Delsarte–Yudin and Cohn–Woo three-point bounds for 63 particles on the sphere S⁶ with the Riesz repulsion 1/r⁴

N = 63 classical particles lie on the unit sphere in ℝ⁷, and r is the chord between two. The energy E sums 1/r⁴ over all 1953 pairs, and E₀ is its minimum.

Bounds are rounded outwards (lower ones down, upper ones up). The percentages that pairs and triples leave or close come from the printed bounds.

With t = x·y = 1 − r²/2, a pair has f(t) = 1/(2 − 2t)². The zonal polynomials of S⁶ are P₁ = t, P₂ = (7t² − 1)/6, P₃ = (3t³ − t)/2, P₄ = (33t⁴ − 18t² + 1)/16, P₅ = (143t⁵ − 110t³ + 15t)/48, P₆ = (143t⁶ − 143t⁴ + 33t² − 1)/32, … By the addition theorem, each structure factor S_k = 1 + (2/63) Σ_pairs P_k(t) is a sum of squares. For h = Σ c_k P_k,
E = 1984.5 c₀ − 31.5 h(1) + Σ_pairs (f − h) + 31.5 Σ_(k≥1) c_k S_k,
so E₀ ≥ 1984.5 c₀ − 31.5 h(1) if h ≤ f and c₁, c₂, … ≥ 0.

Where should h touch f? The uniform moments are ⟨t^j⟩ = 0, 1/7, 0, 1/21, 0, 5/231, … If S₁ to S_m vanished, a particle's 62 partners would have Σ t^j = 63⟨t^j⟩ − 1 = −1, 8, −1, 2, −1, 4/11, … up to j = m. Rule m, the Gauss or Radau quadrature for these sums, puts w partners at each root t of a polynomial. As f's derivatives are nonnegative, its Hermite interpolant there is an h ≤ f. Each has c_k ≥ 0, and proves E₀ ≥ 31.5 Σ w f. The last column is the rule's own 1 + Σ w P_(m+1)(t), which no real configuration can make negative. All entries are calculated from the unrounded t and w.
m | polynomial | t (w) | f(t) | lower bound | S_(m+1)
1 | 62t + 1 | −0.016 (62) | 0.2421 | 472 | −9.3
2 | (t + 1)(61t − 7) | −1 (7.28), 0.115 (54.72) | 0.06250, 0.3190 | 564 | −9.3
3 | 55t² + 6t − 7 | −0.415 (27.7), 0.306 (34.3) | 0.1248, 0.5196 | 670.2 | −1.8
4 | (t + 1)(63t² − 2t − 7) | −1 (1.24), −0.318 (31.46), 0.350 (29.3) | 0.06250, 0.1440, 0.5910 | 690.46 | −0.57
5 | 12t³ + 9t² − 2t − 1 | −0.830 (2.83), −0.279 (31.17), 0.359 (28) | 0.07467, 0.1527, 0.6090 | 693.77 | 2.8
At m = 6, the rule has a root outside (−1, 1). Rule 5 has S₇ = 1.7, S₈ = −0.29, S₉ = 0.80, S₁₀ = 1.3, S₁₁ = 1.2. Imposing S_k ≥ 0 up to k = 20 gives 693.88.

For an explicit h of degree 5, round the nodes to −0.85, −0.85, −0.3, −0.3, 0.35, 0.35 (doubled where h is tangent). Calculated unrounded and shown to 5 decimals, f's divided differences are
order 0: 0.07305, 0.07305, 0.14793, 0.14793, 0.59172, 0.59172
order 1: 0.07897, 0.13615, 0.22758, 0.68275, 1.82066
order 2: 0.10397, 0.16624, 0.70026, 1.75064
order 3: 0.11322, 0.44501, 1.61597
order 4: 0.27649, 0.9758
order 5: 0.58276
h = 0.07305 + 0.07897(t + 0.85) + 0.10397(t + 0.85)² + 0.11322(t + 0.85)²(t + 0.3) + 0.27649(t + 0.85)²(t + 0.3)² + 0.58276(t + 0.85)²(t + 0.3)²(t − 0.35)
= 0.24454 + 0.47569t + 0.80511t² + 1.34794t³ + 1.41287t⁴ + 0.58276t⁵
= 0.42684 + 1.0133 P₁ + 1.35065 P₂ + 1.19748 P₃ + 0.68503 P₄ + 0.19561 P₅.
Here f − h = (t + 0.85)²(t + 0.3)²(t − 0.35)² f⁽⁶⁾(ξ)/720 ≥ 0, h(1) = 4.86891 and E₀ ≥ 693.6.

Could real particles follow rule 5? Call its shells A, B, C. The polynomials ℓ_a = Σ ℓ_ak P_k that are 1 on shell a and 0 on the others are 0.0648 − 0.122 P₁ + 1.3097 P₂, 0.4418 − 1.3384 P₁ − 2.4381 P₂, 0.4934 + 1.4604 P₁ + 1.1284 P₂. Sums of their products would be uniform averages, so a pair in shell c, at t, would carry 63 Σ ℓ_ak ℓ_bk P_k(t)/n_k − ℓ_a(1)δ_bc − ℓ_b(1)δ_ac triangles with the other sides a and b, where n_k = 1, 7, 27 counts harmonics. The table uses the unrounded t and ℓ, and takes each triangle on one of its sides.
ab on c | Gram determinant | count
AA on A | −2.209 | 0.197
AB on A | −0.84 | −0.824
AC on A | −0.011 | 2.459
BB on A | 0.026 | 7.749
BC on A | 0.271 | 24.242
CC on A | −0.161 | 1.3
BB on B | 0.722 | 13.412
BC on B | 0.771 | 16.051
CC on B | 0.592 | 9.747
CC on C | 0.705 | 16.02
The count is negative for AB on A. The count is positive, although a negative determinant forbids the triangle, for AA on A, AC on A and CC on A.

For three distinct particles x, y, z let u = x·y, v = x·z, p = y·z − uv and q = (1 − u²)(1 − v²). The zonal polynomials of the azimuths about x become Q₀ = 1, Q₁ = p, Q₂ = (6p² − q)/5, Q₃ = (8p³ − 3pq)/5, Q₄ = (80p⁴ − 48p²q + 3q²)/35, Q₅ = (24p⁵ − 20p³q + 3pq²)/7, … Averaged over triples, M_k[i, j] = 61⟨u^i v^j Q_k⟩ + ⟨u^(i+j) (1 − u²)^k⟩ is positive semidefinite, by the same addition theorem, and the Gram determinant requires q ≥ p². A semidefinite program adds this up to total degree D, and interval arithmetic verifies its bound.
D | moments | nearest shells t (w) with w > 0.06, uncertified | lower bound | seconds
10 | 66 | −1 (0.6), −0.84 (1), −0.47 (8.6), −0.23 (24.4), 0.36 (27.4) | 695.02 | 1.1
12 | 101 | …, −0.93 (0.9), −0.46 (10.3), −0.23 (21.8), 0.09 (2.3), 0.37 (26.2) | 695.85 | 1.3
14 | 146 | …, −0.53 (3.4), −0.36 (16.5), −0.14 (13.7), 0.24 (3.2), 0.38 (24) | 696.16 | 14
16 | 203 | …, −0.4 (16.3), −0.28 (9), −0.02 (10.1), 0.35 (9.5), 0.39 (15.8) | 696.68 | 37

The best of 1000 numerical descents has, numerically, 17 kinds of site, with t from −1 to 0.529. Its verified energy gives 696.68 ≤ E₀ ≤ 699.73. Random positions average 1220.6, so the correlation energy (the amount that the upper bound saves) is 520.9. Pairs alone leave 1.1% of the correlation energy. Triples close 19.5% of that at D = 10, 33.7% at D = 12, 39.0% at D = 14 and 47.9% at D = 16, leaving 0.59%.

At D = 12 the gain over pairs (uncertified) falls to 74% without M₀, 40% without M₁, 55% without M₂ and 78% without M₃. It stays above 95% without any one of q ≥ p², M₄ and M₅. These tests don't cover the other constraints. At D = 16, S₁ to S₉ are 0, 0.00058, 0, 0.00071, 0.043, 3.3, 0.32, 1.3, 0.098 in the relaxed optimum (where 0 means under 10⁻⁴) and 2.2×10⁻⁶, 0.00028, 0.0030, 0.028, 0.062, 3.4, 0.16, 1.3, 0.12 in the trial. On the trial, the certificate's slack comes from penalized triangles (37%), M₃ (19%), M₄ (18%), M₂ (15%) and smaller terms (11%). No pair's slack can exceed the gap, so interval bounds on it show that a ground state has every r ≥ 0.47.